The transverse-field Ising model on a 12-site fragment of the triangular lattice, at Γ = 1

With Pauli matrices on 12 sites, H = C − Γ Σ Xᵢ and C = Σ J ZᵢZⱼ over 18 bonds:
J = −1 on the path 3–4–…–7, the path 8–9–…–12, 1–3, 1–4, 2–6, 2–7, 4–8, 5–8, 5–9, 6–9, 8–10, 10–12
Bound the lowest energy E₀.

Bounds are rounded outwards (lower ones down, upper ones up), and the values g(b) are rounded down before they are summed. Errors come from the printed bounds.

C is least, −18, in 2 configurations, such as all up. So −18 − 12×1 = −30 ≤ E₀ ≤ −18. Give each site half of its bonds' energy, of size at most ½Σ|J|. Xᵢ anticommutes with that, so E₀ ≥ −6×√(1² + 1²) − 6×√(1² + 2²) ≥ −21.902.

No off-diagonal element is positive, so E₀ ≥ min Hψ/ψ over configurations, for any ψ > 0 (Barta). Take ψ = r^(C/2) with r = 0.636. If flipping site i raises C by 2bᵢ, then Hψ/ψ = Σ g(bᵢ) with g(b) = −b/2 − 0.636ᵇ, which is at least −2.164 at b = 4, −1.405 at 2, −1 at 0, −1.473 at −2, −4.112 at −4. The worst configuration at each value of C:
C | configurations | down spins of the worst | Hψ/ψ
−18 | 2 | {} | 6g(4) + 6g(2) ≥ −21.414
−14 | 24 | {1} | 5g(4) + 5g(2) + g(0) + g(−2) ≥ −20.318
−10 | 138 | {4} | 3g(4) + 6g(2) + 2g(0) + g(−4) ≥ −21.034
−6 | 512 | {2,4} | 2g(4) + 5g(2) + 3g(0) + g(−2) + g(−4) ≥ −19.938
−2 | 1206 | {4,6} | g(4) + 4g(2) + 5g(0) + 2g(−4) ≥ −21.008
2 | 1512 | {1,6,8} | 3g(2) + 6g(0) + g(−2) + 2g(−4) ≥ −19.912
6 | 702 | {4,6,10} | 9g(0) + 3g(−4) ≥ −21.336
So Barta's bound is E₀ ≥ −21.414.

The eigenvector certifies −20.28035 ≤ E₀ ≤ −20.28034. It has mean X ≈ 0.38, and weight ≈ 0.60 on the 2 minima of C. Optimized Barta and Rayleigh bounds, with sizes counted after symmetry, and errors from that upper end relative to the 2.28034 that it gains below −18:
  log ψ ∝ C (1 parameter): −21.401 (49%) and −19.582 (31%)
  a weight per bond (4 parameters): −20.819 (24%) and −19.752 (23%)
  + ZᵢZⱼ at distance 2 (7 parameters): −20.575 (13%) and −20.128 (6.7%)
  + all ZᵢZⱼ (10 parameters): −20.482 (8.8%) and −20.209 (3.1%)
  + any function of each bᵢ (14 parameters, 0.2 s): −20.362 (3.6%) and −20.255 (1.1%)
Minimizing ⟨H⟩ subject only to ⟨O†O⟩ ≥ 0 needs no enumeration. It gives −20.613 (15%; 33 moments) with O spanned by 1 and single Paulis, −20.613 (15%; 70 moments) with bond ZZ too and −20.295 (0.64%; 379 moments, 0.6 s) with all bond strings.

The two simple lower bounds at other fields, each retuned:
Γ | anticommutation ≥ | r | Barta ≥ | E₀ ≤
0.25 | −18.28 | 0.43 | −18.33 | −18.14
3 | −40.61 | 0.8363 | −39.40 | −37.90
10 | −121.49 | 0.9496 | −120.90 | −120.47